Heat-bath dynamics of binary sequences without 1010 or 1111

Each site of an infinite chain holds 0 or 1. There may be no string 1010 and no string 1111. A configuration's weight has a factor 1/2 for each 1. At rate 1 each site is redrawn given all the others. Bound the generator's gap Δ in equilibrium.

All bounds are rounded outwards (lower ones down, upper ones up). The percentage width comes from the printed bounds, as does the percentage after “at least”, which is rounded down.

Minus the generator is H = Σhᵢ, with projectors hᵢ = 1 − (conditional average over site i). In each context, with a dot for that site, the odds of 0:1 are
2:1 in 000·000 000·001 000·011 000·100 000·101 000·110 001·000 001·001 001·011 010·100 010·101 010·110 011·000 011·001 011·011 100·000 and 8 more
Elsewhere its value is forced.
The moves connect all fillings of 4 or more sites, so only constants are invariant.

H² is H plus anticommutators, and only nearby ones can be negative. They obey {hᵢ,hⱼ} ≥ −c(hᵢ + hⱼ), with c the largest canonical correlation below 1 between the two sites, given the rest. The leading cases at each distance, one for each nonzero value:
context | joint weights | c²
000··100 | [[4,2], [0,1]] | 4²/(6·1·4·3) = 2/9
000··110 | [[2,1], [1,0]] | 1²/(3·1·3·1) = 1/9
000·0·000 | [[2,1], [1,0]] | 1²/(3·1·3·1) = 1/9
000·01·000 | [[4,2], [0,1]] | 4²/(6·1·4·3) = 2/9
000·11·000 | [[2,1], [1,0]] | 1²/(3·1·3·1) = 1/9
So c ≤ 0.472, 1/3 and 0.472 at distances 1, 2 and 3: H² ≥ (1 − 2Σc)H has coefficient −1.55 and fails.

The transfer matrix on 000, 001, 010, 011, 100, 101, 110, 111 is [[2,1,0,0,0,0,0,0], [0,0,2,1,0,0,0,0], [0,0,0,0,2,1,0,0], [0,0,0,0,0,0,2,1], [2,1,0,0,0,0,0,0], [0,0,0,1,0,0,0,0], [0,0,0,0,2,1,0,0], [0,0,0,0,0,0,2,0]]/2. From x⁴(8x⁴ − 8x³ − 6x − 1) = 0 its top eigenvalue is 1.417, with left vector (1, 0.5000, 0.3528, 0.2500, 0.4173, 0.2086, 0.2386, 0.08820) and right (1, 0.8346, 0.8007, 0.7643, 1, 0.2696, 0.8007, 0.5649). Unrounded, these give P(0000) = 0.271, P(0001) = 0.113, P(0010) = 0.108, P(0011) = 0.0517, P(0100) = 0.0955, P(0101) = 0.0129, P(0110) = 0.0542, P(0111) = 0.0191, P(1000) = 0.113, P(1001) = 0.0472, P(1011) = 0.0216, P(1100) = 0.0646, P(1101) = 0.00871, P(1110) = 0.0191, which add up to 1 before rounding.

Upper bounds. A test function Σₓe^(ikx)uₓ gives Δ ≤ f/S, its Dirichlet form over its variance, per site. Below, [w] is 1 where the string w occurs and 0 elsewhere. For u = [0] at k = π/2, f sums probability × rate × |change|² over one direction of each move that contributes: 0(1→0) 0.18176 × 2/3 × 1; 001(1→0)0 0.038251 × 2/3 × 1; 11(1→0) 0.019125 × 2/3 × 1. S is the Fourier sum of the covariances at all distances, and both come from unrounded values. The best few distinct bounds from each length of string, with k the best multiple of π/2 or π/3 for each u:
u | mean | covariance at distance 0, 1, … | k | S | f | Δ ≤
[0] | 0.726 | 0.199, 0.0173, −0.0345 | π/2 | 0.2908 | 0.1594 | 0.549
[00] | 0.544 | 0.248, 0.0879, −0.0251 | π/2 | 0.3193 | 0.2317 | 0.726
[10] | 0.182 | 0.149, −0.0330, −0.0330 | π/2 | 0.229 | 0.149 | 0.651
[001] | 0.160 | 0.135, −0.0257, −0.0257 | π/2 | 0.1963 | 0.1860 | 0.948
[100] | 0.160 | 0.135, −0.0257, −0.0257 | π/2 | 0.1963 | 0.1500 | 0.765
[0010] | 0.108 | 0.0967, −0.0118, −0.0118, 0.00729 | 2π/3 | 0.1343 | 0.1339 | 0.998
Optimizing u on 4, 5, 6, 7, 9 sites (6, 11, 20, 36, 115 parameters, 0.1 s) gives Δ ≤ 0.457, 0.4497, 0.4472, 0.4466, 0.4465 at k = 25π/48.

Lower bounds. Let εₘ be the least nonzero level of m consecutive terms with the worst fixed boundary. Terms more than 3 apart commute, so their products are ≥ 0, and ‖h‖ ≤ 1. Squaring the block and adding its translates, as Knabe did, then gives Δ ≥ (mεₘ − 3²)/(m − 3), which no length below makes positive. A semidefinite program also finds a γ for which H² − γH splits into positive m-term pieces and positive distant products, so Δ ≥ γ.
m | largest matrix | εₘ ≥ | that boundary | unknowns in the program | γ | seconds
4 | 12 | 0.3165 | 001…110 | 484 | 0.355 | 0.3
5 | 22 | 0.3198 | 001…100 | 1715 | 0.423 | 2
6 | 40 | 0.3499 | 001…000 | 5844 | 0.4403 | 24
7 | 71 | 0.3492 | 001…000 | – | not run | 0.05
8 | 127 | 0.3477 | 001…110 | – | not run | 0.1
9 | 229 | 0.3480 | 001…100 | – | not run | 0.5

So 0.4403 ≤ Δ ≤ 0.4465, a width of 1.4% of the upper bound. The level ε₉ ≤ 0.3481, with 23, 34, 31, 3, 5, 1, 2, 1, <1% of its energy on successive terms (averaged over its degenerate states), lies at least 20% below Δ: the ends put it inside the bulk gap.